Two qubits with antisymmetric exchange, and two modes with transverse and rotating-wave coupling

With Pauli matrices X, Y, Z and untruncated oscillators a and b, in units of a's quantum,
H = 0.5(X₁Z₂ − Z₁X₂) + a†a + b†b + 0.4X₂(a + a†) + [(0.3(X₁ + X₂) − 0.3i(Y₁ + Y₂))b† + h.c.].
Bound the ground energy E from below, by sums of squares and by constraints on the ground state's moments.

Bounds are rounded outwards (lower ones down, upper ones up). Gaps and percentages come from the printed numbers, unless stated otherwise.

H is real. A Ritz state with up to 8 quanta gives E ≤ −1.23658367, which is S ≈ 0.237 below the uncoupled level at −1.000. Dropping the squares A†A with A = 0.4X₂ + a and A†A with A = 0.3(X₁ + X₂) − 0.3i(Y₁ + Y₂) + b leaves −0.52 − 0.18(Z₁ + Z₂) − 0.18(X₁X₂ + Y₁Y₂) + 0.5(X₁Z₂ − Z₁X₂), so E ≥ −1.4413, a gap of 0.86 S.

Any other squares A†A may be dropped too, if what remains acts on the qubits alone. Letting A combine a, a†, b, b† and qubit operators of the same symmetry gives −1.2734, closing 82% of that gap. Further terms in A, the best pair first, with the runners-up in brackets:
Z₂a and Z₂a†: −1.2519, 93% closed (in their place, the pair with iZ₁Y₂a would reach about −1.2562 and that with iZ₁Y₂b −1.2562).
Z₁b and Z₁b†: −1.2459, 95% closed (in their place, the pair with X₁Z₂a would reach about −1.2467 and that with iX₁Y₂a −1.2470).
Z₂b and Z₂b†: −1.2427, 97% closed (in their place, the pair with X₁b would reach about −1.2430 and that with X₁Z₂a −1.2431).
X₁a and X₁a†: −1.2394, 99% closed (in their place, the pair with iY₁X₂a would reach about −1.2399 and that with X₁Z₂a −1.2401).
Y₁Y₂b and Y₁Y₂b†: −1.2382, 99% closed (in their place, the pair with Z₁Z₂b would reach about −1.2386 and that with Z₁X₂b −1.2386).

Pruned and rounded, such a certificate is H = R + Σ Qᵢⱼvᵢ†vⱼ, with Q positive semidefinite and given by its lower triangle:
v = (X₁, iY₁, X₂, iY₂, iX₁Y₂, X₁Z₂, iY₁X₂, a, a†, b, b†),
Q = [0.228; 0.002, 0.102; 0.039, −0.05, 0.329; 0, 0.1, −0.045, 0.102; 0.008, −0.003, −0.152, −0.006, 0.119; −0.051, −0.019, 0.032, −0.018, −0.03, 0.024; 0.152, 0.033, 0.012, 0.032, 0.003, −0.04, 0.115; 0.003, 0.016, 0.35, 0.017, −0.05, −0.01, 0.004, 0.974; −0.003, 0.016, 0.05, 0.017, −0.05, 0.01, 0.004, 0, 0.026; 0.22, −0.26, 0.246, −0.26, −0.045, 0.014, 0.067, −0.025, −0.019, 0.936; 0.08, 0.04, 0.054, 0.04, −0.045, −0.014, 0.067, 0.019, 0.025, 0, 0.064].
Expanding reproduces H's terms with oscillators, for example:
X₂a: 0.35 + 0.05 = 0.4
X₁b: 0.22 + 0.08 = 0.3
iY₁b: 0.26 + 0.04 = 0.3
X₂b: 0.246 + 0.054 = 0.3
iY₂b: 0.26 + 0.04 = 0.3
a†a: 0.974 + 0.026 = 1
b†b: 0.936 + 0.064 = 1
X₁a: 0.003 − 0.003 = 0
iY₁a: −0.016 + 0.016 = 0
iY₂a: −0.017 + 0.017 = 0
What remains is R = −1.109 + 0.012(X₁ + Z₂) + 0.004Z₁ − 0.006X₂ − 0.042X₁X₂ + 0.196(X₁Z₂ − Z₁X₂) − 0.2Y₁Y₂ − 0.044Z₁Z₂, whose lowest eigenvalue gives E ≥ −1.313. This short version closes 63% of the first gap.

Allowing every A that is linear in the oscillators is the same as minimizing ⟨H⟩ over moments of degree 2 with all ⟨A†A⟩ ≥ 0, and gives −1.23682. An eigenstate also has ⟨[H, O]⟩ = 0, which that optimum violates. Of the most violated cases, these four gain most, with shares from unrounded bounds:
[H, X₂a] = −0.4 − X₂a + iX₁Y₂a + 0.6(Z₂ab − Z₂b†a) has the mean 0.0022. Imposed alone, it closes 1.2% of what is left.
[H, X₁X₂a] = −0.4X₁ − i(Y₁a − Y₂a) − X₁X₂a + 0.6(X₁Z₂ab − X₁Z₂b†a + Z₁X₂ab − Z₁X₂b†a) has the mean −0.0027. Imposed alone, it closes 1.2% of what is left.
[H, Z₂a] = −0.4iY₂ − Z₂a + iZ₁Y₂a − 0.8i(Y₂a² + Y₂a†a) − 0.6(X₂ab − X₂b†a) − 0.6i(Y₂ab + Y₂b†a) has the mean −0.0025. Imposed alone, it closes 1.0% of what is left.
[H, iY₁a] = −0.4iY₁X₂ − iY₁a − X₁X₂a − Z₁Z₂a − 0.6(Z₁ab + Z₁b†a) has the mean −0.0024. Imposed alone, it closes under 1% of what is left.
A ground state has ⟨O†[H, O]⟩ ≥ 0 as well, since O cannot lower its energy. The cases that limit the fourth moments are
O = a²: ⟨0.8X₂a†²a + 2a†²a²⟩ ≤ 0.
O = ab: ⟨0.3(X₁a†b†a + X₂a†b†a) − 0.3i(Y₁a†b†a + Y₂a†b†a) + 0.4X₂a†b†b + 2a†b†ab⟩ ≤ 0.
O = b²: ⟨0.6(X₁b†²b + X₂b†²b) − 0.6i(Y₁b†²b + Y₂b†²b) + 2b†²b²⟩ ≤ 0.

In the table O runs over the products whose commutator fits the degree, and ⟨Oᵢ†[H, Oⱼ]⟩ is a positive matrix.
constraints | moments | lower bound | gap/S | time
degree 2: squares | 125 | −1.23682 | 0.0010 | 30 ms
and [H, O] | 125 | −1.23674 | 6.6e-4 | 30 ms
and O†[H, O] | 125 | −1.23674 | 6.6e-4 | 70 ms
degree 4: squares alone | 571 | −1.23682 | 0.0010 | 0.8 s
and O†[H, O] for O = a², ab, b² | 571 | −1.2365852 | 6.5e-6 | 0.7 s
and [H, O] | 571 | −1.23658448 | 3.4e-6 | 0.9 s
and O†[H, O] | 571 | −1.23658369* | 8.4e-8 | 4 s
*Proved, but the solver was too inaccurate to tell whether these constraints give more.
Squares of degree 4 alone gain nothing, as their quartic terms cannot cancel. The solver's residuals are bounded with the ground state's ‖aᵏψ‖ ≤ 0.4ᵏ and ‖bᵏψ‖ ≤ 1.2ᵏ, which follow from taking those powers for O. Maximizing ⟨H⟩ under the last row's constraints gives E ≤ −1.2365836 with no trial state.

With ⟨H⟩ held below the Ritz bound, the sixth row encloses these moments of the equal mixture of ground states:
moment | first row's optimum (uncertified) | proved
⟨X₁Z₂⟩ | −0.764 | [−0.7651, −0.7650]
⟨Z₁X₂⟩ | 0.855 | [0.8553, 0.8554]
⟨X₂a⟩ | −0.246 | [−0.2449, −0.2448]
⟨X₁b⟩ | −0.266 | [−0.2659, −0.2658]
⟨iY₁b⟩ | −0.105 | [−0.1043, −0.1042]
⟨X₂b⟩ | −0.275 | [−0.2744, −0.2743]
⟨iY₂b⟩ | −0.082 | [−0.0816, −0.0815]
⟨a²⟩ | 0.099 | [0.0979, 0.0980]
⟨a†a⟩ | 0.067 | [0.0657, 0.0658]